A Delsarte–Yudin test of an eigenspace embedding of the point graph of a generalized quadrangle of order (5, 5) as a ground state of 1/(r² + 2) on S⁶⁴

N = 156 classical particles lie on the unit sphere in ℝ⁶⁵, and r is the chord between two. The energy E sums 1/(r² + 2) over all 12090 pairs, and E₀ is its minimum. The candidate is the vertices of the point graph of a generalized quadrangle of order (5, 5), which is distance-regular with intersection array {30, 25; 1, 6}, projected on the eigenspace −6 of its adjacency matrix and normalized.

Bounds are rounded outwards (lower ones down, upper ones up). Unlike other decimals, differences from a bound (also as percentages) use its printed value.

A vertex has 30, 125 others at graph distances 1, 2. The eigenvalue equation for the inner products t_i at distance i reads 30t₁ = −6, 1 + 4t₁ + 25t₂ = −6t₁, so they are −1/5, 1/25. Their squares sum to 12/5 over all vertices, which confirms the dimension 156/(12/5) = 65.

With t = x·y = 1 − r²/2, a pair has f(t) = 1/(4 − 2t). The zonal polynomials of S⁶⁴ are P₁ = t, P₂ = (65t² − 1)/64, P₃ = (67t³ − 3t)/64, P₄ = (1541t⁴ − 134t² + 1)/1408, … Decimals are calculated from unrounded values, and then rounded.
t | partners n | f | P₂ | P₃ | P₄
−1/5 | 30 | 5/22 | 1/40 | 1/1000 | −37/27500
1/25 | 125 | 25/98 | −7/500 | −113/62500 | 4819/8593750
So E/N = ½ Σ n f = 41725/2156. The candidate's structure factors S_k = 1 + Σ n P_k are S₁ = 0, S₂ = 0, S₃ = 201/250, S₄ = 35397/34375, so it's a 2-design. Any configuration's S_k are sums of squares, and for h = Σ c_k P_k,
2E/N = 156c₀ − h(1) + Σ n (f − h) + Σ_(k≥1) c_k S_k.
A bound needs h ≤ f and c₁, c₂, … ≥ 0.

Interpolating f at its own −1/5, −1/5, 1/25, 1/25 gives Newton coefficients 5/22, 25/242, 625/11858, 15625/581042, and h = 86165/343343 + 0.12623808 P₁ + 0.061428103 P₂ + 0.025687253 P₃. It proves E₀/N ≥ 19.34264, and misses the candidate by (c₃S₃)/2 ≈ 0.0103.

In an ideal 3-design, the 155 partners would have Σt = −1, Σt² = 7/5, Σt³ = −1. Gauss quadrature puts them at the roots of 225t² + 160t − 1, that is at −0.7173, 0.0062, with weights 2.71, 152.29. Let h touch f nearby. The divided differences of f at −2/3, −2/3, 0, 0 are
order 0: 3/16, 3/16, 1/4, 1/4
order 1: 9/128, 3/32, 1/8
order 2: 9/256, 3/64
order 3: 9/512
Newton's products expand as
t + 2/3 = 2/3 + P₁
(t + 2/3)² = 269/585 + (4/3) P₁ + (64/65) P₂
(t + 2/3)²t = 4/195 + (295/603) P₁ + (256/195) P₂ + (64/67) P₃
So h = 835/3328 + (4315/34304) P₁ + (3/52) P₂ + (9/536) P₃. The slack f − h = (9/512)(t + 2/3)²t²/(2 − t) is nonnegative on [−1, 1). Hence E₀/N ≥ (156c₀ − h(1))/2 = (156 × 835/3328 − 231/512)/2, and
19.34472 ≤ E₀/N ≤ 19.35297.

These bounds differ by 0.00825, which is 8.5% of the 0.0974 saved over random positions. Of the slack, 12.7% comes from t = −1/5, 5.4% from t = 1/25 and 81.9% from S₃.

Lower degrees give 19.312 (degree 1, contacts at −0.006) and 19.341 (degree 2, contacts at −1, 0.003).